Moment hierarchy for a compass-type model on the rhombus-decorated simple cubic lattice, K = (1, 1, 1)

Spins 1/2 with Pauli matrices σ = (X, Y, Z) sit on the infinite simple cubic lattice with every bond replaced by two paths of two bonds. Its 3D cell has seven sites (A, B1, B2, C1 to C4), and B1(0,−1,0) is B1 shifted by (0,−1,0) cells. Each cell's twelve bonds form three symmetry classes:
class 1, K₁ = 1: x-bonds A–B1(0,−1,0), A–B2; y-bonds A–B1, A–B2(0,1,0) (making one-dimensional strands)
class 2, K₂ = 1: x-bonds A–C1, A–C2(−1,0,0); y-bonds A–C3, A–C4(0,0,1) (making four-arm stars)
class 3, K₃ = 1: z-bonds A–C1(0,0,1), A–C2, A–C3(−1,0,0), A–C4 (making four-arm stars)
H = Σ K σᵞᵢσᵞⱼ counts each bond once. Here γ is the bond's own axis. Bound the ground-state energy per site, e.

Bounds and proved ranges are rounded outwards (lower ends down, upper ends up). Gaps and percentages come from the printed numbers.

Let k₁, k₂, k₃ be the means of ⟨σᵞσᵞ⟩ over each class. Then e = (4/7)k₁ + (4/7)k₂ + (4/7)k₃. A symmetry that permutes the bonds' axes permutes X, Y and Z with them, by a rotation that includes time reversal if the permutation is odd. Squares give a first bound. Products are symmetrized, so that anticommuting strings cancel, and a string outside H is bounded by ±1.
Call A site 0 and B2, B1(0,−1,0), B1, B2(0,1,0), C1, C2(−1,0,0), C3, C4(0,0,1), C2, C4, C1(0,0,1), C3(−1,0,0) sites 1 to 12, with T₁ = X₀X₁+X₀X₂+Y₀Y₃+Y₀Y₄, T₂ = X₀X₅+X₀X₆+Y₀Y₇+Y₀Y₈ and T₃ = Z₀Z₉+Z₀Z₁₀+Z₀Z₁₁+Z₀Z₁₂. For V = 6.9 + T₁ + T₂ + T₃,
  0 ≤ V² = 47.61 + 13.8 T₁ + 13.8 T₂ + 13.8 T₃ + T₁² + 2T₁T₂ + 2T₁T₃ + T₂² + 2T₂T₃ + T₃².
On average T₁ = 4k₁, T₂ = 4k₂, T₃ = 4k₃, T₁² ≤ 8, T₁T₂ ≤ 8, T₁T₃ = 0, T₂² ≤ 8, T₂T₃ = 0 and T₃² ≤ 16, so 55.2 k₁ + 55.2 k₂ + 55.2 k₃ ≥ −95.61.
Multiplying by 0.01035 gives e ≥ −0.98957 + R, with the remainder R = 0.00011 k₁ + 0.00011 k₂ + 0.00011 k₃ (rounded away from zero). Since k₁ ≥ −1, k₂ ≥ −1 and k₃ ≥ −1, R ≥ −0.00033. So e ≥ −0.9899.

Any state bounds e from above. These repeat a unit along the given cell vectors, perhaps with commuting or disjoint gates on top, so that interval arithmetic can evaluate them on the infinite lattice.
optimized unit | repeated by | e ≤
seven unentangled spins | (1,0,0) (0,1,0) (0,0,1) | −0.6998
seven spins with 12 commuting gates exp(−iθSᶻSᶻ), one a bond, in local axes | (1,0,0) (0,1,0) (0,0,1) | −0.7561
one 14-site cluster | (1,1,0) (1,0,1) (0,1,1) | −0.7595
one 14-site cluster joined by two 4-site gates | (1,1,0) (1,0,1) (0,1,1) | −0.7676

The matrix ⟨P†Q⟩ over any list of operators is positive semidefinite in every state. A ground state averaged over symmetries keeps its energy, so entries can be equated under translations and 4 point operations, and many vanish or coincide by spin symmetries and time reversal. Optimizing over the remaining entries, or moments, is a semidefinite program, whose dual certificate is verified in interval arithmetic. Lists are centred on A, B1 and C1, with 1 included, and reach is the sum of an operator's sites' distances from the centre, in bonds. For example, with A, B2, B1, C1 as sites 0 to 3, the matrix's real part includes
P \ Q | X₀ | X₁ | X₃ | iZ₀Y₂
X₀ | 1 | k₁ | k₂ | k₁
X₁ | k₁ | 1 | ⟨X₁X₃⟩ | 0
X₃ | k₂ | ⟨X₁X₃⟩ | 1 | 0
iZ₀Y₂ | k₁ | 0 | 0 | 1

rung | operators added (how many at each centre) | moments | e ≥ | relative gap to −0.7676 | uncertified k₁, k₂, k₃ | seconds
1 | X, Y, Z to reach 1 (39+9+9); H's own bond strings to reach 1 (12+2+2) | 11 | −0.9898 | 29% | −0.58, −0.58, −0.58 | <0.1
2 | X, Y, Z to reach 5 (759+456+456); H's own bond strings to reach 5 (84+44+44) | 562 | −0.9898 | 29% | −0.58, −0.58, −0.58 | 0.2
3 | other Pauli strings on bonds to reach 9 (2400+1824+1824) | 593 | −0.9060 | 18% | −0.53, −0.53, −0.53 | 0.3
4 | products of spins two steps apart to reach 2 (648+198+198) | 1312 | −0.8295 | 8.1% | −0.48, −0.47, −0.50 | 1
5 | three-spin products to reach 3 (2106+621+621) | 1312 | −0.8265 | 7.7% | −0.48, −0.47, −0.50 | 2
6 | products of spins two steps apart to reach 4 (1728+1278+1278); three-spin products to reach 4 (2268+648+648) | 3083 | −0.8199 | 6.8% | −0.48, −0.46, −0.50 | 13
Three-spin products live on connected triples.

Starting from rung 5's −0.8265, each group of operators is either dropped or extended by one shell, and the extensions' gains were used to choose rung 6:
operators | e ≥ if dropped | next reach (how many) | moments | e ≥ if extended
X, Y, Z | −0.8267 | not run | – | –
H's own bond strings | −0.8265 | 7 (144+144+144) | 2692 | −0.8264
other Pauli strings on bonds | −0.8266 | not run | – | –
products of spins two steps apart | −0.8545 | 4 (1728+1278+1278) | 2490 | −0.8199
three-spin products | −0.8295 | 4 (2268+648+648) | 1905 | −0.8263
Dropping products of spins two steps apart costs most, 0.028 or 48% of that rung's gap. Of the extensions that were run, that of products of spins two steps apart gains most, 0.0066 or 11% of that rung's gap. Adding other Pauli strings on bonds gained 0.0838 at first, but only 0.0001 of that is lost by dropping them now.

Rung 6 raises the −0.9899 worked out above to −0.8199, with a separate certificate that isn't printed. So −0.8199 ≤ e ≤ −0.7676, which is 0.0678 to 0.1201 below the unentangled state's −0.6998. Diagonalizing 14 sites with periods (1,1,0) (1,0,1) (0,1,1) gives an uncertified −0.8006. Minimizing and maximizing a mean under rung 5 and e ≤ −0.7676 bounds it too.
symmetry-averaged mean | rung 6, uncertified | best trial state | proved range
k₁ | −0.475 | −0.445 | −0.582 to −0.262
k₂ | −0.461 | −0.448 | −0.673 to −0.158
k₃ | −0.498 | −0.450 | −0.841 to −0.133

At other values of K₂, rung 5 and a state with commuting gates, its repeating unit and angles chosen afresh for each row, give these bounds, beside the rung's uncertified means:
K₂ | e ≥ | e ≤ | relative gap | k₁ | k₂ | k₃
0.25 | −0.7017 | −0.6730 | 4.3% | −0.39 | −0.10 | −0.82
0.5 | −0.7245 | −0.6883 | 5.3% | −0.41 | −0.22 | −0.74
0.75 | −0.7666 | −0.7151 | 7.2% | −0.45 | −0.36 | −0.62
1.25 | −0.8989 | −0.8481 | 6.0% | −0.50 | −0.54 | −0.40
1.5 | −0.9795 | −0.9423 | 3.9% | −0.51 | −0.59 | −0.33
2 | −1.1559 | −1.1346 | 1.9% | −0.52 | −0.64 | −0.22